Three-index conditions on a few orbitals: CuS, (7e, 5o)

The bond length is set to 2.06 Å. H is the Coulomb Hamiltonian of 7 electrons in the 5 natural orbitals of a ²B₁ CASSCF/cc-pVDZ solution, with 19 inner orbitals (10 a₁, 1 a₂, 3 b₁, 5 b₂) kept full. This finite model is defined by its integrals in double precision, and its lower bounds say nothing about the continuum.

Orbitals (C2v labels; main atomic weights; outer means beyond the valence shells):
1 (a₁): σ on S; S 3p 74%, Cu 4s 11%
2 (b₁): Cu 3dπ
3 (a₁): Cu 3dσ
4 (b₁): S 3pπ
5 (a₁): partly outer Cu dσ

The determinant Φ with occupations |22210⟩ and unpaired spins up lies at −2036.4981 hartree. E is H's lowest doublet eigenvalue, in millihartree (mEh) from there, and −E will be called the correlation energy. On which orbitals must T1 and T2′ be imposed to mend the DQG lower bound?

Energy bounds are rounded outwards (lower ones down, upper ones up). The gaps and percentages that follow come from the printed numbers, and are rounded up where marked ≤.

⟨H⟩ is linear in the one- and two-electron density matrices (the moments), so its minimum under conditions that every state obeys is a lower bound, here certified in interval arithmetic. The minimizing moments are called the optimum. With annihilators a, occupations n = a†a and their total N, ⟨B†B⟩ ≥ 0 for any linear combination B of monomials aa (D), a†a† (Q) or a†a (G). For aaa (T1) or a†aa (T2), the three-electron terms cancel in ⟨B†B + BB†⟩ ≥ 0. T2′ is ⟨B†B + CC†⟩ ≥ 0, where C is of type a†aa and B adds single annihilators to it. With S_z = S = 1/2, the sum rules are ⟨X(N↑ − 4)⟩ = ⟨X(N↓ − 3)⟩ = ⟨XS₊⟩ = 0 for X = 1 or a†a.

Full CI (20 ²B₁ functions) gives a state Ψ with the leading weights |22210⟩ 0.9925, |22012⟩ 0.0057, |21121⟩ 0.0014 and occupations 2.000, 1.998, 1.987, 1.002, 0.014. Ψ proves E ≤ −17.0667 and is numerically exact, so a lower bound's gap to that is its own slack. DQG gives E ≥ −17.1649 in 0.2 s, a gap of 0.0982 mEh, or 0.58% of the correlation energy.

Restricted to k orbitals, T1 and T2′ are matrices with one row for each operator, or C(2k,3) + 2k C(2k,2) + 2k rows. The DQG optimum, with (uncertified) occupations 1.999, 1.998, 1.987, 1.002, 0.014, violates them by over 10⁻⁵ on 2 of the 10 pairs, 7 of the 10 triples and 5 of the 5 quadruples of orbitals. An eigenvalue is the least value of a condition's mean square over B with coefficients of norm 1. Each line below adds the conditions on one of the most violated sets to DQG, or on all sets of a size at once, as separate matrices.
orbitals | rows | lowest eigenvalue | E ≥ | DQG gap closed
{3,5} | 32 | −0.00004 | −17.1606 | 4.4%
{1,2} | 32 | −0.00003 | −17.1642 | 0.7%
{1,3,5} | 116 | −0.00015 | −17.1308 | 35%
{1,2,3} | 116 | −0.00007 | −17.1568 | 8.2%
{2,3,5} | 116 | −0.00004 | −17.1592 | 5.8%
{1,3,4,5} | 288 | −0.00032 | −17.0897 | 77%
{1,2,3,5} | 288 | −0.00023 | −17.0836 | 83%
{2,3,4,5} | 288 | −0.00015 | −17.1126 | 53%
{1,2,4,5} | 288 | −0.00010 | −17.1178 | 48%
all pairs | 320 | – | −17.1595 | 5.5%
all triples | 1160 | – | −17.1222 | 43%
all quadruples | 1440 | – | −17.0728 | 94%

Now grow the best of those quadruples, 1 [σ on S], 2 [Cu 3dπ], 3 [Cu 3dσ] and 5 [partly outer Cu dσ], by adding each time the orbital that exposes the lowest eigenvalue. The DQG optimum violates T1 on the set. Take B₁ = a₂↓a₁↓a₁↑, B₂ = a₃↓a₃↑a₂↓ and B₃ = a₅↓a₅↑a₂↓ (braces are anticommutators).
rounded mean of | Ψ | DQG
{B₁†, B₁} = n₁↑n₁↓n₂↓ + (1−n₁↑)(1−n₁↓)(1−n₂↓) = 1 − n₁↑ − n₁↓ − n₂↓ + n₁↑n₁↓ + n₁↑n₂↓ + n₁↓n₂↓ | 0.99826 | 0.99816
{B₂†, B₂} = n₂↓n₃↑n₃↓ + (1−n₂↓)(1−n₃↑)(1−n₃↓) | 0.99279 | 0.99258
{B₃†, B₃} = n₂↓n₅↑n₅↓ + (1−n₂↓)(1−n₅↑)(1−n₅↓) | 0.00593 | 0.00586
{B₁†, B₂} = [n₂↓ + (1−n₂↓)]a†₁↑a†₁↓a₃↓a₃↑ = a†₁↑a†₁↓a₃↓a₃↑ | 0.00104 | 0.00119
{B₁†, B₃} = [n₂↓ + (1−n₂↓)]a†₁↑a†₁↓a₅↓a₅↑ = a†₁↑a†₁↓a₅↓a₅↑ | −0.01374 | −0.01595
{B₂†, B₃} = [n₂↓ + (1−n₂↓)]a†₃↑a†₃↓a₅↓a₅↑ = a†₃↑a†₃↓a₅↓a₅↑ | −0.07541 | −0.07546
For B = B₁ + 4B₂ + 50B₃, the last column gives ⟨B†B + BB†⟩ = 0.99816 + 16×0.99258 + 2500×0.00586 + 8×0.00119 − 100×0.01595 − 400×0.07546 = −0.24004, against 0.17822 in Ψ.
The DQG optimum violates T2′ on the set. Take B₁ = a†₅↑a₃↓a₁↑ and B₂ = a†₁↓a₅↓a₃↓.
rounded mean of | Ψ | DQG
{B₁†, B₁} = n₁↑n₃↓(1−n₅↑) + (1−n₁↑)(1−n₃↓)n₅↑ = n₅↑ + n₁↑n₃↓ − n₁↑n₅↑ − n₃↓n₅↑ | 0.99257 | 0.99249
{B₂†, B₂} = (1−n₁↓)n₃↓n₅↓ + n₁↓(1−n₃↓)(1−n₅↓) | 0.00024 | 0.00018
{B₁†, B₂} = −[n₃↓ + (1−n₃↓)]a†₁↑a†₁↓a₅↓a₅↑ = −a†₁↑a†₁↓a₅↓a₅↑ | 0.01374 | 0.01595
In the last column the cross term's size exceeds the Cauchy–Schwarz limit √(0.99249×0.00018) = 0.01337. For B = B₁ − 47B₂, ⟨B†B + BB†⟩ = 0.99249 + 2209×0.00018 − 94×0.01595 = −0.10919, against 0.23117 in Ψ. With 288 rows on {1,2,3,5} (0.5 s), E ≥ −17.0836: 83% of the DQG gap is closed.

Orbital 4 [S 3pπ] comes last. The previous optimum violates T1 on the enlarged set. Take B₁ = a₃↓a₃↑a₂↓, B₂ = a₃↑a₂↓a₁↓ and B₃ = a₅↓a₄↓a₃↑.
rounded mean of | Ψ | optimum
{B₁†, B₁} = n₂↓n₃↑n₃↓ + (1−n₂↓)(1−n₃↑)(1−n₃↓) = 1 − n₂↓ − n₃↑ − n₃↓ + n₂↓n₃↑ + n₂↓n₃↓ + n₃↑n₃↓ | 0.992793 | 0.992755
{B₂†, B₂} = n₁↓n₂↓n₃↑ + (1−n₁↓)(1−n₂↓)(1−n₃↑) | 0.992531 | 0.992495
{B₃†, B₃} = n₃↑n₄↓n₅↓ + (1−n₃↑)(1−n₄↓)(1−n₅↓) | 0.000690 | 0.000695
{B₁†, B₂} = [n₂↓n₃↑ − (1−n₂↓)(1−n₃↑)]a†₃↓a₁↓ = −(1 − n₂↓ − n₃↑)a†₃↓a₁↓ | −0.000030 | −0.000027
{B₁†, B₃} = −[n₃↑ + (1−n₃↑)]a†₂↓a†₃↓a₅↓a₄↓ = −a†₂↓a†₃↓a₅↓a₄↓ | 0.025385 | 0.025565
{B₂†, B₃} = [n₃↑ + (1−n₃↑)]a†₁↓a†₂↓a₅↓a₄↓ = a†₁↓a†₂↓a₅↓a₄↓ | −0.006140 | −0.006372
For B = 4B₁ − B₂ − 149B₃, the last column gives ⟨B†B + BB†⟩ = 16×0.992755 + 0.992495 + 22201×0.000695 + 8×0.000027 − 1192×0.025565 − 298×0.006372 = −0.065850, against 0.107509 in Ψ.
The previous optimum violates T2′ on the enlarged set. Take B₁ = a†₃↑a₅↓a₄↓, B₂ = a†₁↑a₅↓a₄↓ and B₃ = a†₅↑a₅↓a₂↓.
rounded mean of | Ψ | optimum
{B₁†, B₁} = (1−n₃↑)n₄↓n₅↓ + n₃↑(1−n₄↓)(1−n₅↓) = n₃↑ − n₃↑n₄↓ − n₃↑n₅↓ + n₄↓n₅↓ | 0.992602 | 0.992564
{B₂†, B₂} = (1−n₁↑)n₄↓n₅↓ + n₁↑(1−n₄↓)(1−n₅↓) | 0.992525 | 0.992488
{B₃†, B₃} = n₂↓(1−n₅↑)n₅↓ + (1−n₂↓)n₅↑(1−n₅↓) | 0.000763 | 0.000768
{B₁†, B₂} = −[n₄↓n₅↓ − (1−n₄↓)(1−n₅↓)]a†₁↑a₃↑ = (1 − n₄↓ − n₅↓)a†₁↑a₃↑ | −0.000004 | −0.000002
{B₁†, B₃} = −[n₅↓ + (1−n₅↓)]a†₄↓a†₅↑a₃↑a₂↓ = −a†₄↓a†₅↑a₃↑a₂↓ | 0.026713 | 0.026925
{B₂†, B₃} = [n₅↓ + (1−n₅↓)]a†₄↓a†₅↑a₂↓a₁↑ = a†₄↓a†₅↑a₂↓a₁↑ | −0.006576 | −0.006685
For B = 4B₁ − B₂ − 139B₃, the last column gives ⟨B†B + BB†⟩ = 16×0.992564 + 0.992488 + 19321×0.000768 + 8×0.000002 − 1112×0.026925 − 278×0.006685 = −0.086974, against 0.083128 in Ψ. With 580 rows on {1,2,3,4,5} (1.2 s), E ≥ −17.0668: 99.9% of the DQG gap is closed, and 0.0001 mEh (≤ 0.00059% of the correlation energy) is left.

Leaving one orbital out loses part of the full gain, from DQG to T1 and T2′ on all orbitals:
orbital | occupation in Ψ | E ≥ | share of the full gain lost
1 [σ on S] | 2.000 | −17.1126 | 47%
2 [Cu 3dπ] | 1.998 | −17.0897 | 23%
3 [Cu 3dσ] | 1.987 | −17.1178 | 52%
4 [S 3pπ] | 1.002 | −17.0836 | 17%
5 [partly outer Cu dσ] | 0.014 | −17.1280 | 62%

So 4 of the 5 orbitals, with 50% of the rows, bring 83% of what all 5 gain.